An SU(N) antiferromagnet on two squares that share a corner

Each site has one of N colours A, B, …, and Pᵢⱼ swaps two sites. Enclose the lowest eigenvalue E₀ of
  (a) H = 2P₁₂ + 2P₁₃ + 3P₂₄ + 3P₃₄ + 3P₄₅ + 3P₄₆ + 2P₅₇ + 2P₆₇, with N = 3
  (b) H = P₁₂ + P₁₃ + P₂₄ + P₃₄ + P₄₅ + P₄₆ + P₅₇ + P₆₇, with N = 3
  (c) H = 3P₁₂ + 2P₁₃ + 3P₂₄ + P₃₄ + 3P₄₅ + 3P₄₆ + 2P₅₇ + 2P₆₇, with N = 4
  (d) H = 3P₁₂ + 3P₁₃ + P₂₄ + P₃₄ + 3P₄₅ + P₄₆ + P₅₇ + P₆₇, with N = 3

Bounds are rounded outwards (lower ones down, upper ones up). Percentages come from the rounded numbers as printed.

(a) Each swap is ±1, so E₀ ≥ −20. A group of sites is classified by Young diagrams of at most N rows, written by their row lengths. The sum of the swaps of a new site with the group equals the content of the new box, its column minus its row (Jucys and Murphy). Too few colours forbid the lowest contents. The swaps of two new sites with a group add up to their two contents minus their own swap, which must be 1 if their boxes share a row and −1 if they share a column. Split H into the left sides of
  2(P₁₂ + P₁₃ + P₂₄ + P₃₄) ≥ −4: adding 1 and 4 to {2, 3} gives at least 1 − 2 − 1 from (1, 1), −1 + 0 − 1 from (2)
  2(P₄₅ + P₄₆ + P₅₇ + P₆₇) ≥ −4: adding 4 and 7 to {5, 6} gives at least 1 − 2 − 1 from (1, 1), −1 + 0 − 1 from (2)
  P₂₄ + P₃₄ + P₄₅ + P₄₆ ≥ −2: site 4's box has content at least 1 − N = −2
The shared terms add up: 2 + 1 = 3 for P₂₄, P₃₄, P₄₅, P₄₆. So E₀ ≥ −10.

For an upper bound, take the antisymmetric states of colours AC on sites 1 and 2; ABC on sites 3, 4 and 5; AB on sites 6 and 7. A swap is −1 within a group, and between groups its mean is the chance that the two colours agree. So ⟨H⟩ = 2·(−1) + 2·(1/3) + 3·(1/3) + 3·(−1) + 3·(−1) + 3·(1/3) + 2·(1/3) + 2·(−1) = −20/3 ≤ −6.6666.

Hence −10 ≤ E₀ ≤ −6.6666, a gap of 25% of the trial energy's depth below the spectrum's mean (at 20/3). Numerically (uncertified) E₀ ≈ −10.0000, so the upper bound has all of the slack.

(b) Each swap is ±1, so E₀ ≥ −8. Split H into the left sides of
  P₁₂ + P₁₃ + P₂₄ + P₃₄ ≥ −2: adding 1 and 4 to {2, 3} gives at least 1 − 2 − 1 from (1, 1), −1 + 0 − 1 from (2)
  P₄₅ + P₄₆ + P₅₇ + P₆₇ ≥ −2: adding 4 and 7 to {5, 6} gives at least 1 − 2 − 1 from (1, 1), −1 + 0 − 1 from (2)
So E₀ ≥ −4.

For an upper bound, take the antisymmetric states of colours AB on sites 1 and 2; BC on sites 3 and 4; ABC on sites 5, 6 and 7. So ⟨H⟩ = −1 + 1/4 + 1/4 − 1 + 1/3 + 1/3 − 1 − 1 = −17/6 ≤ −2.8333.

Hence −4 ≤ E₀ ≤ −2.8333, a gap of 21% of the trial energy's depth below the spectrum's mean (at 8/3). Numerically E₀ ≈ −4.0000, so the upper bound has all of the slack.

(c) Each swap is ±1, so E₀ ≥ −19. Split H into the left sides of
  2(P₄₅ + P₄₆ + P₅₇ + P₆₇) ≥ −8: adding 4 and 7 to {5, 6} gives at least −2 − 3 + 1 from (1, 1), −1 + 0 − 1 from (2)
  P₂₄ + P₃₄ + P₄₅ + P₄₆ ≥ −3: site 4's box has content at least −3
  3P₁₂ + 2P₁₃ + 2P₂₄ ≥ −7
Here 2 + 1 = 3 for P₂₄, P₄₅, P₄₆. So E₀ ≥ −18.

For an upper bound, take the antisymmetric states of colours ABC on sites 1, 2 and 3; ABCD on sites 4, 5, 6 and 7. So ⟨H⟩ = 3·(−1) + 2·(−1) + 3·(1/4) + 1/4 + 3·(−1) + 3·(−1) + 2·(−1) + 2·(−1) = −14.

Hence −18 ≤ E₀ ≤ −14, a gap of 21% of the trial energy's depth below the spectrum's mean (at 19/4).

(d) Each swap is ±1, so E₀ ≥ −14. Split H into the left sides of
  P₁₂ + P₁₃ + P₂₄ + P₃₄ ≥ −2: adding 1 and 4 to {2, 3} gives at least 1 − 2 − 1 from (1, 1), −1 + 0 − 1 from (2)
  P₄₅ + P₄₆ + P₅₇ + P₆₇ ≥ −2: adding 4 and 7 to {5, 6} gives at least 1 − 2 − 1 from (1, 1), −1 + 0 − 1 from (2)
  2P₁₂ + 2P₁₃ + 2P₄₅ ≥ −6
Here 2 + 1 = 3 for P₁₂, P₁₃, P₄₅. So E₀ ≥ −10.

For an upper bound, take the antisymmetric states of colours ABC on sites 1, 2 and 3; BC on sites 4 and 5; AC on sites 6 and 7. So ⟨H⟩ = 3·(−1) + 3·(−1) + 1/3 + 1/3 + 3·(−1) + 1/4 + 1/4 − 1 = −53/6 ≤ −8.8333.

Hence −10 ≤ E₀ ≤ −8.8333, a gap of 8.6% of the trial energy's depth below the spectrum's mean (at 14/3). Numerically E₀ ≈ −9.4145, so the lower bound has 50% of the slack.